The order of the unnatural-parity 2p 3ℓ levels of the two-electron ion with Z = 1.5

Two electrons move in continuous space around a fixed nucleus of charge 1.5. In atomic units,
H = p₁²/2 + p₂²/2 − 1.5/r₁ − 1.5/r₂ + 1/r₁₂.
Without the repulsion, the lowest ¹Pᵉ, the second ³Pᵉ, the lowest ¹D° and the lowest ³D° levels coincide, in the shell 2p 3ℓ. The superscripts 1 and 3 mean symmetry and antisymmetry in the positions of 1 and 2. Only the levels of parity (−1)^(L+1) are meant (ᵉ is even and ° odd), whose sectors have no s orbitals. In all these sectors the continuum starts at E∞ = −0.28125, the 2p energy of the one-electron ion. Prove in which order the levels lie, by enclosing their binding energies B = E∞ − E.

Bounds and intervals are rounded outwards (lower ends down, upper ends up). So are the percentages, which come from the printed intervals.

First-order perturbation theory, which proves no order, starts from B = 0.1250 and raises the energies by these amounts:
level | direct repulsion | exchange | B
¹Pᵉ | 0.1332 | −0.0115 | 0.0033
³Pᵉ | 0.1332 | 0.0115 | −0.0197
¹D° | 0.1484 | −0.0084 | −0.0150
³D° | 0.1484 | 0.0084 | −0.0318
It suggests the energy order ¹Pᵉ < ¹D° < ³Pᵉ < ³D°.

A proof needs an upper bound on one level to fall below a lower bound on another. Bazley's projection replaces 1/r₁₂ by the inverse of the matrix of r₁₂ on j hydrogenic states, which by Cauchy–Schwarz lowers every level. It bounds B for each level and for the next one of its sector:
level | j | B ≤ | next level's B ≤ | exponents of r₁, r₂ in its trial function
¹Pᵉ | 7 | 0.0252 | 0.0117 | (0.75, 0.28) (0.87, 0.87)
³Pᵉ | 10 | 0.0203 | 0.0101 | (0.75, 0.28) (0.87, 0.87)
¹D° | 12 | 0.0166 | 0.0089 | (0.75, 0.28) (0.87, 0.87)
³D° | 12 | 0.0156 | 0.0085 | (0.75, 0.28) (0.87, 0.87)

With ρ the bound on the next level, Temple's inequality E ≥ ⟨H⟩ − σ²/(ρ − ⟨H⟩) turns a function of small variance σ² into a lower bound, and Lehmann's method picks the best one. Rayleigh–Ritz gives the upper bound. The functions are those exponentials times angular factors and polynomials of degree up to Ω in r₁, r₂, r₁₂. Some exponents were tuned beforehand with dozens of terms, which the times leave out. Brackets give the best interval for B so far, Bazley's bound included. A level is refined, up to Ω = 11 or 380 terms, only while its interval overlaps another's, and otherwise keeps its last one.
Ω = 1 (up to 4 terms, 0.03 s): ¹Pᵉ [0.02418, 0.02518], ³Pᵉ [0.01657, 0.02022], ¹D° [0.01498, 0.01653], ³D° [0.0142, 0.0156]. In energy, this puts ¹Pᵉ below ³Pᵉ, ¹D° and ³D°; ³Pᵉ below ¹D° and ³D°.
Ω = 2 (up to 12 terms, 0.08 s): ¹D° [0.01573, 0.01653], ³D° [0.01488, 0.01553]. In energy, this puts ¹D° below ³D°.

So the energies obey ¹Pᵉ < ³Pᵉ < ¹D° < ³D°. Between neighbours whose order is proved, B falls by 16 to 35% from ¹Pᵉ to ³Pᵉ, 0.24 to 23% from ³Pᵉ to ¹D° and 1.2 to 10.0% from ¹D° to ³D°. First order misplaces ¹D° below ³Pᵉ. Contrary to Hund's first rule, ¹Pᵉ lies below ³Pᵉ and ¹D° lies below ³D°.